An image state above a dielectric film in a pressing field

A film of thickness d = 2 and permittivity 2 lies on a substrate of permittivity 6, so v = (1/12)/z + (1/9)Σ (−1/6)ⁿ⁻¹/(z + 2n) over n ≥ 1. In atomic units H = −½ d²/dz² + V on the continuum z > 0, with a hard wall at 0 and V = −v + 0.0002z. Enclose E, the second level.

Bounds are rounded outwards (lower ones down, upper ones up), and coefficients so as to raise the parabola. Gaps and percentages come from the printed numbers.

Near 0, v ≈ (1/12)/z + 0.05138, and far out v ≈ (5/28)/z − (8/49)/z². Since V ≥ −(5/28)/z, the Coulomb level with one node, n = 2, gives E ≥ −(5/28)²/(2·2²) = −25/6272. V is concave in z², so it lies below the parabola −0.004532 + 0.000005386z² that touches at z = 33. Its frequency is ω = √0.000010772, so E ≤ −0.004532 + 3.5ω ≤ 0.006956.

Some values, each from the unrounded v:
z | z·v | V | parabola
0.8 | 0.112 | −0.140 | −0.00453
3 | 0.143 | −0.0471 | −0.00448
7 | 0.159 | −0.0214 | −0.00427
10 | 0.164 | −0.0144 | −0.00399
20 | 0.171 | −0.00455 | −0.00238
30 | 0.173 | 2.21e-4 | 3.15e-4
40 | 0.175 | 0.00363 | 0.00409
70 | 0.176 | 0.0115 | 0.0219
100 | 0.177 | 0.0182 | 0.0493

Temple's E ≥ ⟨H⟩ − variance/(ρ − ⟨H⟩) needs a floor ρ under all but two levels. Counting nodes in a staircase below V gives ρ = 0.00851.

Lehmann's and Ritz's bounds from z (1 + (α − 1/12)z)exp(−αz), with a geometric sequence of α chosen afresh in each row. The moments (uncertified) are Ritz's, and the variance is that of the mixture with the highest Temple bound. Gaps are relative to the last ⟨v⟩.
functions | first α | ratio | ⟨z⟩ | ⟨v⟩ | variance | lower | upper | gap/⟨v⟩ | seconds, given the α
2 | 0.12 | 1.3 | 27.8 | 0.00924 | 6.9e-7 | 0.00268 | 0.00281 | 0.014 | 0.01
3 | 0.089 | 1.3 | 26.3 | 0.00976 | 5.5e-7 | 0.002688 | 0.002748 | 0.0062 | 0.02
4 | 0.1 | 1.2 | 26.4 | 0.00959 | 5.5e-7 | 0.002688 | 0.002742 | 0.0056 | 0.02
6 | 0.1 | 1.3 | 26.4 | 0.00960 | 3.8e-8 | 0.0027332 | 0.0027361 | 3.0e-4 | 0.03
9 | 0.06 | 1.3 | 26.3 | 0.00961 | 6.4e-10 | 0.002735249 | 0.002735350 | 1.1e-5 | 0.04
13 | 0.09 | 1.2 | 26.3 | 0.00961 | 3.5e-12 | 0.00273533947 | 0.00273534005 | 6.0e-8 | 0.07

So 0.00273533947 ≤ E ≤ 0.00273534005. Half of the variance comes from z < 45 with two functions, and from z < 43 with 13. Relative to ⟨v⟩, the earlier lower bound falls short of the best upper one by 70% (Coulomb).

Varying the pressing field:
the pressing field | parabola | lower | upper
0.00007 | 0.002255 | −0.0009706 | −0.0009703
0.00014 | 0.004927 | 0.0011031 | 0.0011035
0.0002 | 0.006956 | 0.0027353 | 0.0027354
0.00028 | 0.009426 | 0.0047686 | 0.0047687
0.00056 | 0.01692 | 0.0110886 | 0.0110896